Completing the square for H₉⁸⁺ as a centred hexagonal bipyramid

Nucleus 1 (charge 1) is at (0,0,0); nuclei 2–7 (charge 1) are at height z = 0, 1.5 from the z axis, at azimuths 0°, 60°, …, 300°; nucleus 8 (charge 1) is at (0,0,1.8); nucleus 9 (charge 1) is at (0,0,−1.8). They are held fixed. An electron in ℝ³, at distances r₁, …, r₉ from them, has H = −½Δ − 1/r₁ − … − 1/r₉ in atomic units. We bound its ground energy E from below by an inequality that holds point by point.

Bounds are rounded outwards (lower ones down, upper ones up), and the proved floor on W also leaves a small margin. Gaps, and the percentages of them closed, come from the printed numbers.

For any real vector field F, ‖∇ψ + Fψ‖² ≥ 0 shows that E is at least the infimum of W = V + ½div F − ½|F|², V being H's potential. With unit vectors uᵢ pointing away from the nuclei, div uᵢ = 2/rᵢ. So F = u₁ + u₂ + u₃ + u₄ + u₅ + u₆ + u₇ + u₈ + u₉ cancels V exactly, but reaches |F| = 9 far away and proves only E ≥ −40.5.

The point group D₆h makes the sites within {2–7} and {8,9} equivalent. The distances are
site | to 1 | to 2–7 | to 8,9
1 | – | 1.5 (×6) | 1.8 (×2)
2 | 1.5 | 1.5 (×2), 2.60 (×2), 3 | 2.34 (×2)
8 | 1.8 | 2.34 (×6) | 3.6

Keep those cusps but let F = Σ fᵢuᵢ weaken with tᵢ = rᵢ/(rᵢ + 1.5). Then V + ½div F = Σ [(fᵢ − Zᵢ)/rᵢ + ½uᵢ·∇fᵢ], Zᵢ being the charges. Tuning the coefficients, and then searching among round ones nearby, gives
f₁ = 1 − t₁ + t₁² − 0.5t₁(t₈+t₉),
f₂ = 1 − 2.5t₂ − 2t₂² − t₂t₁ + 0.5t₂(t₃+t₇) + t₂(t₄+t₆) + 0.5t₂t₅ + 0.5t₂(t₈+t₉),
f₈ = 1 − 1.5t₈² − t₈t₁ + 0.5t₈(t₂+t₃+t₄+t₅+t₆+t₇),
and the others by symmetry. Far away every t is 1, so Σ fᵢ = 0 + 6×0 + 2×1.5 = 3 and W = −4.5. At some nearer points, in floating point, with W from the two rounded columns before it:
point | all tᵢ | all fᵢ | V + ½div F | ½F² | W
midway 1–2 | 0.33 0.33 0.46 0.57 0.60 0.57 0.46 0.57 0.57 | 0.59 0.66 0.35 0.01 −0.08 0.01 0.35 1.18 1.18 | −5.163 | 0.298 | −5.461
midway 2–3 | 0.46 0.33 0.33 0.57 0.64 0.64 0.57 0.60 0.60 | 0.47 0.65 0.65 −0.0005 −0.27 −0.27 −0.0005 1.11 1.11 | −4.594 | 0.783 | −5.377
midway 1–8 | 0.38 0.54 0.54 0.54 0.54 0.54 0.54 0.38 0.64 | 0.57 0.16 0.16 0.16 0.16 0.16 0.16 1.25 1.18 | −4.473 | 0.495 | −4.968
midway 2–8 | 0.44 0.44 0.51 0.59 0.62 0.59 0.51 0.44 0.65 | 0.51 0.45 0.24 −0.02 −0.11 −0.02 0.24 1.24 1.14 | −4.292 | 1.125 | −5.417
midway 2–4 | 0.33 0.46 0.33 0.46 0.57 0.60 0.57 0.57 0.57 | 0.59 0.35 0.66 0.35 0.01 −0.08 0.01 1.18 1.18 | −5.163 | 0.298 | −5.461
At a nucleus W stays finite, but can depend on the direction of approach: −5.41 at 1, −5.09 ± 0.21 at 2 and −3.85 ± 0.95 at 8. The lowest value that a search finds is −5.620, at the distances 0.60, 1.2, 1.2, 1.6, 2.0, 2.0, 1.6, 1.5, 2.2 from the nuclei. Points prove nothing between them, so interval arithmetic covers space, up to symmetry, with about 20000 boxes, and proves W ≥ −5.63 in all of them and beyond. Hence E ≥ −5.63.

W is concave in the coefficients, so tuning them is a convex problem. The proved floors below come from unrounded coefficients, tuned with a penalty on their size and a margin far away to spare boxes; the last column is the optimum without those, on sample points and uncertified. If ten million boxes give no proof, the penalty is raised, and the table counts only the last try. Gaps are measured from the top of −5.4497 ≤ E ≤ −5.4486, which 20 Sturmian shells give in 2.1 s.
terms in fᵢ | coefficients | E ≥ | gap/(−E) | boxes | time | optimum
tᵢ | 3 | −6.99 | 28% | 2000 | 0.3 s | −6.93
up to tᵢ² | 6 | −6.36 | 17% | 200000 | 0.7 s | −6.32
up to tᵢ⁴ | 12 | −5.76 | 5.7% | 100000 | 0.9 s | −5.74
up to tᵢ², tᵢtⱼ | 16 | −5.504 | 1.0% | 6000000 | 54 s | −5.482
up to tᵢ³, tᵢtⱼ | 19 | −5.503 | 1.0% | 2000000 | 20 s | −5.462
up to tᵢ⁴, tᵢtⱼ, tᵢ²tⱼ, tᵢtⱼ² | 42 | −5.471 | 0.41% | 3000000 | 28 s | −5.451

From the optimum −6.32, two more powers of tᵢ close 67% of the gap, and the products tᵢtⱼ instead close 96%. Leaving out one product and its symmetric partners lowers the optimum −5.482 to −5.512 for t₁t₂ (1.5 apart), −5.491 for t₁t₈ (1.8 apart) and −5.489 for t₂t₃ (1.5 apart), but widens the fourth row's optimal gap by under a fifth for t₂t₄ (2.60 apart), t₂t₅ (3 apart), t₂t₈ (2.34 apart) or t₈t₉ (3.6 apart).